Low levels of the cut-off Coulomb potential, bounded by tangent power laws

In the continuum in three dimensions, H = −½∇² + V(r) in atomic units, with V(r) = −1/(r + 0.25). A level (n,ℓ) has n radial nodes and angular momentum ℓ. Bound (0,0), (0,1), (0,2), (1,1), (0,3), (1,2), (0,4), (2,1) and (3,0), with errors relative to each level's binding energy.

Bounds are rounded outwards (lower ones down, upper ones up). Errors and gaps come from the printed numbers.

Here V′ = 16/(1 + 4r)² is positive, and V″ = −2/(0.25 + r)³. If V is a convex function of h(r), each tangent c + a h lies below V and bounds every level from below, by min–max. Concavity gives upper bounds. Any contact radius t is valid. The tables round the best t, and give the tangent's a and c, the level in the potential a h, and the bound that results. Errors are measured from the middle of the node count's intervals, in the last table.

For h = −1/r, rV″ + 2V′ = 32/(1 + 4r)³ is positive, so V is convex in h. Then a = t²/(0.25 + t)² and c = −4/(1 + 4t)². The Coulomb levels give E ≥ c − 0.5a²/N², with N = n + ℓ + 1. This is best where t³V′ = t³/(0.25 + t)² equals N².
level | N | t | a | c | level of a h | lower | error
(0,0) | 1 | 1.39 | 0.7184 | −0.0930 | −0.2580 | −0.351 | 13%
(0,1) | 2 | 4.5 | 0.89751 | −0.01108 | −0.10069 | −0.1118 | 2.9%
(0,2) | 3 | 9.5 | 0.94938 | −0.002630 | −0.050073 | −0.05271 | 0.95%
(1,1) | 3 | 9.5 | 0.94938 | −0.002630 | −0.050073 | −0.0528 | 4.5%
(0,3) | 4 | 16.5 | 0.97037 | −0.000891 | −0.029426 | −0.03032 | 0.42%
(1,2) | 4 | 16.5 | 0.97037 | −0.000891 | −0.029426 | −0.03032 | 1.7%
(0,4) | 5 | 25 | 0.980296 | −0.0003921 | −0.0192196 | −0.019612 | 0.21%
(2,1) | 4 | 16.5 | 0.9704 | −0.00089 | −0.02943 | −0.0304 | 4.5%
(3,0) | 4 | 16.5 | 0.9704 | −0.00089 | −0.02943 | −0.0304 | 11%

For h = r², rV″ − V′ = −16(1 + 12r)/(1 + 4r)³ is negative, so V is concave in h. Then a = 8/(t(1 + 4t)²) and c = −4(1 + 6t)/(1 + 4t)². The oscillator gives E ≤ c + M√(0.5a), with M = 4n + 2ℓ + 3. This is best where t³V′ = t³/(0.25 + t)² equals 0.25M².
level | M | t | a | c | level of a h | upper | error
(0,0) | 3 | 2.7 | 0.0212795 | −0.4941 | 0.3094 | −0.184 | 41%
(0,1) | 5 | 6.7 | 0.001545 | −0.2132 | 0.1390 | −0.074 | 32%
(0,2) | 7 | 12.7 | 0.00023476 | −0.11508 | 0.07584 | −0.0392 | 25%
(1,1) | 9 | 21 | 0.00005273 | −0.07031 | 0.04621 | −0.0241 | 52%
(0,3) | 9 | 21 | 0.00005273 | −0.07031 | 0.04621 | −0.0241 | 20%
(1,2) | 11 | 31 | 0.00001652 | −0.04787 | 0.03161 | −0.0162 | 46%
(0,4) | 11 | 31 | 0.00001652 | −0.04787 | 0.03161 | −0.0162 | 17%
(2,1) | 13 | 43 | 6.2163×10⁻⁶ | −0.034615 | 0.022919 | −0.0116 | 60%
(3,0) | 15 | 57 | 2.676×10⁻⁶ | −0.02616 | 0.01735 | −0.0088 | 68%

For h = r, V″ = −2/(0.25 + r)³ is negative, so V is concave in h. Then a = 16/(1 + 4t)² and c = −4(1 + 8t)/(1 + 4t)². By scaling, E ≤ c + 0.5ε(2a)^(2/3), where ε is a node-count bound for −∇² + r.
level | ε | t | a | c | level of a h | upper | error
(0,0) | 2.3382 | 2.3 | 0.1538 | −0.7459 | 0.5327 | −0.213 | 31%
(0,1) | 3.3613 | 6.1 | 0.02480 | −0.3088 | 0.2269 | −0.081 | 25%
(0,2) | 4.2482 | 11.8 | 0.0068869 | −0.16425 | 0.12205 | −0.0422 | 19%
(1,1) | 4.8845 | 17.8 | 0.0030693 | −0.11004 | 0.08188 | −0.0281 | 44%
(0,3) | 5.051 | 19.6 | 0.002538 | −0.10012 | 0.07459 | −0.0255 | 16%
(1,2) | 5.6298 | 27 | 0.0013467 | −0.07306 | 0.05449 | −0.0185 | 38%
(0,4) | 5.7945 | 29 | 0.0011688 | −0.06808 | 0.05103 | −0.0170 | 13%
(2,1) | 6.2077 | 36 | 0.0007610 | −0.05498 | 0.04107 | −0.0139 | 52%
(3,0) | 6.7868 | 47 | 0.0004479 | −0.04222 | 0.03153 | −0.0106 | 61%

A validated node count gives the true levels. They are shown with the gap between the best bounds above, the uncertified mean radius, and the local power 1 + rV″/V′ there:
level | E between | envelope gap | ⟨r⟩ | power
(0,0) | −0.3107 and −0.3106 | 44% | 2.18 | −0.79
(0,1) | −0.10869 and −0.10868 | 28% | 5.65 | −0.92
(0,2) | −0.052214 and −0.052213 | 20% | 11.1 | −0.96
(1,1) | −0.05055 and −0.05054 | 49% | 13.6 | −0.96
(0,3) | −0.030195 and −0.030194 | 16% | 18.6 | −0.97
(1,2) | −0.029824 and −0.029823 | 40% | 21.9 | −0.98
(0,4) | −0.0195706 and −0.0195705 | 13% | 28.1 | −0.98
(2,1) | −0.029101 and −0.029100 | 57% | 24.5 | −0.98
(3,0) | −0.02739 and −0.02738 | 72% | 27.1 | −0.98

Of the eight steps between these levels in order of energy, the envelopes prove (0,0) < (0,1) and (0,1) < (0,2). Convexity in −1/r itself (Baumgartner–Grosse–Martin) puts (1,1) above (0,2), (1,2) above (0,3), (2,1) above (1,2) and (3,0) above (2,1), in fact by 0.0017, 0.00037, 0.00072 and 0.0017. Concavity in r² puts (1,1) below (0,3) and (1,2) below (0,4), in fact by 0.020 and 0.010.